One electron on the bare nuclei of C₂H₆FN (SMILES CC(N)F)

The 10 nuclei of C₂H₆FN are fixed by this idealized Z-matrix, in bohr and degrees:
C1
C2 C1 2.85
N3 C2 2.75 C1 112
F4 C2 2.55 C1 109 N3 115
H5 C1 2.05 C2 111 N3 −60
H6 C1 2.05 C2 112 N3 60
H7 C1 2.05 C2 110 N3 180
H8 C2 2.05 C1 111 H5 175
H9 N3 1.95 C2 107 C1 60
H10 N3 1.95 C2 107 C1 175
One nonrelativistic electron in ℝ³ has H = −½Δ − Σ Zᵢ/rᵢ in atomic units. We enclose the deepest levels of this ion, C₂H₆FN³³⁺.

Bounds are rounded outwards (lower ones down, upper ones up). Percentages come from the printed numbers.

Near a nucleus Z, the other 9 attract by Φ + U₁ + U₂ + …, where the multipole Uₗ has the angular mean square (Mₗrˡ)²/(2l+1), so M₁ is the field. Its 1s level should be near e = −Z²/2 − Φ. Distances are shown rounded, but all sums use them unrounded.
C1: Φ = 6/2.85 + 7/4.64 + 9/4.40 + 3×1/2.05 + 1/4.06 + 1/4.98 + 1/6.29 ≈ 7.728, so e ≈ −25.728. The fields, 0.74 from C2, 0.46 from F4, 0.32 from N3, 0.24 from H5 and 5 more, combine to M₁ = 1.27; M₂ = 0.274 and M₃ = 0.202.
C2: Φ = 6/2.85 + 7/2.75 + 9/2.55 + 1/4.06 + 1/4.09 + 1/4.04 + 1/2.05 + 2×1/3.81 ≈ 9.931, so e ≈ −27.931. The fields, 1.4 from F4, 0.93 from N3, 0.74 from C1, 0.24 from H8 and 5 more, combine to M₁ = 1.08; M₂ = 0.318 and M₃ = 0.370.
N3: Φ = 6/4.64 + 6/2.75 + 9/4.19 + 1/5.16 + 1/5.18 + 1/6.41 + 1/3.98 + 2×1/1.95 ≈ 7.442, so e ≈ −31.942. The fields, 0.79 from C2, 0.51 from F4, 0.28 from C1, 0.26 from H9 and 5 more, combine to M₁ = 1.49; M₂ = 0.304 and M₃ = 0.190.
F4: Φ = 6/4.40 + 6/2.55 + 7/4.19 + 1/4.87 + 1/6.19 + 1/4.98 + 1/3.75 + 1/4.51 + 1/4.50 ≈ 6.666, so e ≈ −47.166. The fields, 0.92 from C2, 0.40 from N3, 0.31 from C1, 0.071 from H8 and 5 more, combine to M₁ = 1.68; M₂ = 0.450 and M₃ = 0.142.

Cutting space into disjoint balls and their exterior, with Neumann conditions, lowers every level. For a nucleus alone in a ball of radius d, the slopes of hydrogen's regular s and p solutions at Zd give floors, in units of Z²: F (d = 1.1) has its first two levels above −0.501×81 and −0.142×81; N (d = 0.8) has its first two levels above −0.503×49 and −0.181×49; C (d = 0.9) has its first two levels above −0.504×36 and −0.183×36; H (d = 0.6) has no level under −2.557. In C2's ball the others attract by at most Σ Z/(distance − 0.9) ≈ 6/1.95 + 7/1.85 + 9/1.65 + 1/3.16 + 1/3.19 + 1/3.14 + 1/1.15 + 2×1/2.91, which rounds up to 14.9. The exterior's potential is harmonic, so it is lowest on some ball's surface. For each ball, here are that attraction, the floors under its first two levels, and the floor under the potential on its surface.
ball | others | first | second | surface
C1 | 10.9 | −29.1 | −17.5 | −17.6
C2 | 14.9 | −33.1 | −21.5 | −21.6
N3 | 10.0 | −34.7 | −18.9 | −18.8
F4 | 10.0 | −50.6 | −21.6 | −18.2
H8 (the worst H) | 12.0 | −14.6 | – | −13.7
So at most 4 levels lie under ρ = −21.6, set by C2's surface, and the ground energy is at least −50.6, against −578 for the united atom.

With that count, Temple's lower bound lies about σ²/(−21.6 − e) under the energy of a trial function with variance σ². A plain 1s has σ² ≈ M₁²/Z² + 9M₂²/2Z⁴ + 45M₃²/Z⁶. The factor 1 + Σ Uₗ(1/(lZ²) + r/((l+1)Z)), over l ≤ L, cancels those multipoles and gains about 9M₁²/4Z⁴ + 15M₂²/2Z⁶ + 525M₃²/8Z⁸.
C1: σ² ≈ 1.27²/36 + 0.274²/288 + 0.202²/1037 ≈ 0.045, and with every remainder bounded it is at most 0.046, costing 0.046/4.13 = 0.011. Polarizing gains 0.0028 + 1.2×10⁻⁵ + 1.6×10⁻⁶, and leaves σ² ≤ 0.00059, 0.00014, 8.8×10⁻⁵ for L = 1, 2, 3.
C2: σ² ≈ 1.08²/36 + 0.318²/288 + 0.370²/1037 ≈ 0.033, and with every remainder bounded it is at most 0.033, costing 0.033/6.33 = 0.0052. Polarizing gains 0.0020 + 1.6×10⁻⁵ + 5.3×10⁻⁶, and leaves σ² ≤ 0.00058, 0.00023, 5.9×10⁻⁵ for L = 1, 2, 3.
N3: σ² ≈ 1.49²/49 + 0.304²/534 + 0.190²/2614 ≈ 0.045, and with every remainder bounded it is at most 0.046, costing 0.046/10.3 = 0.0045. Polarizing gains 0.0021 + 5.9×10⁻⁶ + 4.1×10⁻⁷, and leaves σ² ≤ 0.00032, 5.6×10⁻⁵, 3.9×10⁻⁵ for L = 1, 2, 3.
F4: σ² ≈ 1.68²/81 + 0.450²/1458 + 0.142²/11810 ≈ 0.035, and with every remainder bounded it is at most 0.036, costing 0.036/25.6 = 0.0014. Polarizing gains 0.00097 + 2.9×10⁻⁶ + 3.1×10⁻⁸, and leaves σ² ≤ 0.00019, 9.6×10⁻⁶, 7.2×10⁻⁶ for L = 1, 2, 3.

Lehmann's method treats the 4 functions together: if (H−λ)(H−ρ) is negative on the span of m of them, m levels lie between λ and ρ. Terms between sites are bounded by Cauchy–Schwarz. This and Ritz's upper bounds take 0.5 s of interval arithmetic. The table has each level's enclosure without polarization, its widths before rounding as L grows, and the best enclosure.
level | near | L=0 | widths at L=1, 2, 3 | best | width/Φ
1 | F4 | [−47.1675, −47.1660] | 7×10⁻⁶, 3×10⁻⁷, 2×10⁻⁷ | [−47.1670298, −47.1670295] | 5×10⁻⁶%
2 | N3 | [−31.9467, −31.9422] | 3×10⁻⁵, 5×10⁻⁶, 3×10⁻⁶ | [−31.944315, −31.944311] | 5×10⁻⁵%
3 | C2 | [−27.9367, −27.9314] | 9×10⁻⁵, 3×10⁻⁵, 9×10⁻⁶ | [−27.933489, −27.933478] | 0.0001%
4 | C1 | [−25.740, −25.727] | 0.0001, 3×10⁻⁵, 2×10⁻⁵ | [−25.73080, −25.73077] | 0.0004%

The C levels spread over at least 2.20, from C2 up to C1. To more digits C1's e is in [−25.7279531, −25.7279530], so level 4 lies between 0.00281 and 0.00285 below it. The balls' −50.6 was 7.3% too low.